Local energies of the spin-1 XXZ chain

Each site n ∈ ℤ has a spin Sₙ of length 1 (ħ = 1), and

H = Σₙ [SˣₙSˣₙ₊₁ + SʸₙSʸₙ₊₁ + 0.25 SᶻₙSᶻₙ₊₁].

Bound the ground-state energy per site, e, by Barta's inequality with Jastrow functions.

Bounds are rounded outwards (lower ones down, upper ones and ⟨H⟩ up), but a fraction's decimal after ≈ is rounded to the nearest. Gaps come from the printed bounds.

Turning S₁, S₃, … by π about z leaves no positive off-diagonal element. The ground state is then nonnegative, so for any ψ > 0, e is an average of the local energy Hψ/ψ per site over configurations, and at least its minimum. For spins of length s and z component m, put ψ = φ Π √binomial(2s, s + m). A step from m to m ± 1 then contributes s ∓ m in place of a square root. In patterns, +, 0 and − are m = 1, 0 and −1.

For φ = 1 the local energy is 0.25 on the repeated pattern +, −1 on 0, −2.25 on +−, −7/12 on ++0, −17/12 on ++− and −1.625 on +0+−, and a search of all patterns finds nothing lower than −2.25.

For φ = Πₙ u^((Sᶻₙ)²), lowering Sᶻₙ and raising Sᶻₙ₊₁ multiplies φ by u^(−2Sᶻₙ + 2Sᶻₙ₊₁ + 2) (with the values before the move).

pattern | local energy | at u = 5/4
+ | 0.25 | 0.2500
0 | −u² | −1.5625
+0 | −1 | −1.0000
+− | −0.25 − 2u⁻² | −1.5300
+000 | −0.5 − 0.5u² | −1.2813

Each piece of the local energy depends on at most two consecutive spins, so a configuration is a path through overlapping words, and the lowest is a cycle. The table shows a few, including the lowest from a search of them all, the pattern 0, so e ≥ −1.5625. In units of 1/400, the pieces that depend on a word's last spin and on none later add up to 100 on ++, −400 on +0, −612 on +−, −400 on 0+, −625 on 00, −400 on 0−, −612 on −+, −400 on −0, 100 on −−. Each is at least −625.

For φ = Πₙ u^(SᶻₙSᶻₙ₊₁), lowering Sᶻₙ and raising Sᶻₙ₊₁ multiplies φ by u^(−Sᶻₙ₋₁ + Sᶻₙ − Sᶻₙ₊₁ + Sᶻₙ₊₂ − 1).

pattern | local energy | at u = 4/5
+ | 0.25 | 0.2500
0 | −u⁻¹ | −1.2500
+0 | −u | −0.8000
+− | −0.25 − 2u³ | −1.2740
+0− | −0.75 − (2/3)u | −1.2833

With words of four spins, the search finds no cycle below the pattern +0−, so e ≥ −77/60 ≈ −1.2833.

A matrix-product state of bond dimension 32 gives e ≤ −1.165. Each row below optimizes one factor for every product of z components of its type and of even degree. The factors printed above were simplified, so a row of the same type can do better. A gap is the distance to −1.165 as a fraction of |e| ≈ 1.165.

products | factors | e ≥ | gap | some lowest patterns | ⟨H⟩ in ψ | time
one site | 1 | −1.545 | 33% | 0, +− | −0.954 | 0.01 s
pairs, distance ≤ 1 | 2 | −1.274 | 9.4% | 0, +−, +−0 | −1.094 | 0.01 s
pairs, distance ≤ 2 | 3 | −1.257 | 7.9% | 0, +−, +−0 | −1.106 | 0.01 s
pairs, distance ≤ 3 | 4 | −1.227 | 5.3% | 0, +−, ++−− | −1.134 | 0.04 s
pairs, distance ≤ 4 | 5 | −1.224 | 5.1% | 0, +−, ++0−−0 | not computed | 0.3 s
degree ≤ 4, distance ≤ 2 | 8 | −1.232 | 5.8% | 0, +−, +−0 | −1.086 | 0.03 s
degree ≤ 4, distance ≤ 3 | 17 | −1.205 | 3.4% | 0, +−, +−0 | −1.126 | 0.1 s

So local energies and that state give −1.205 ≤ e ≤ −1.165. The lower bound comes from the optimized factors of the row “degree ≤ 4, distance ≤ 3”, by a separate certificate that is not printed. For comparison, locally translation-invariant density matrices on five spins give e ≥ −1.205 (0.3 s).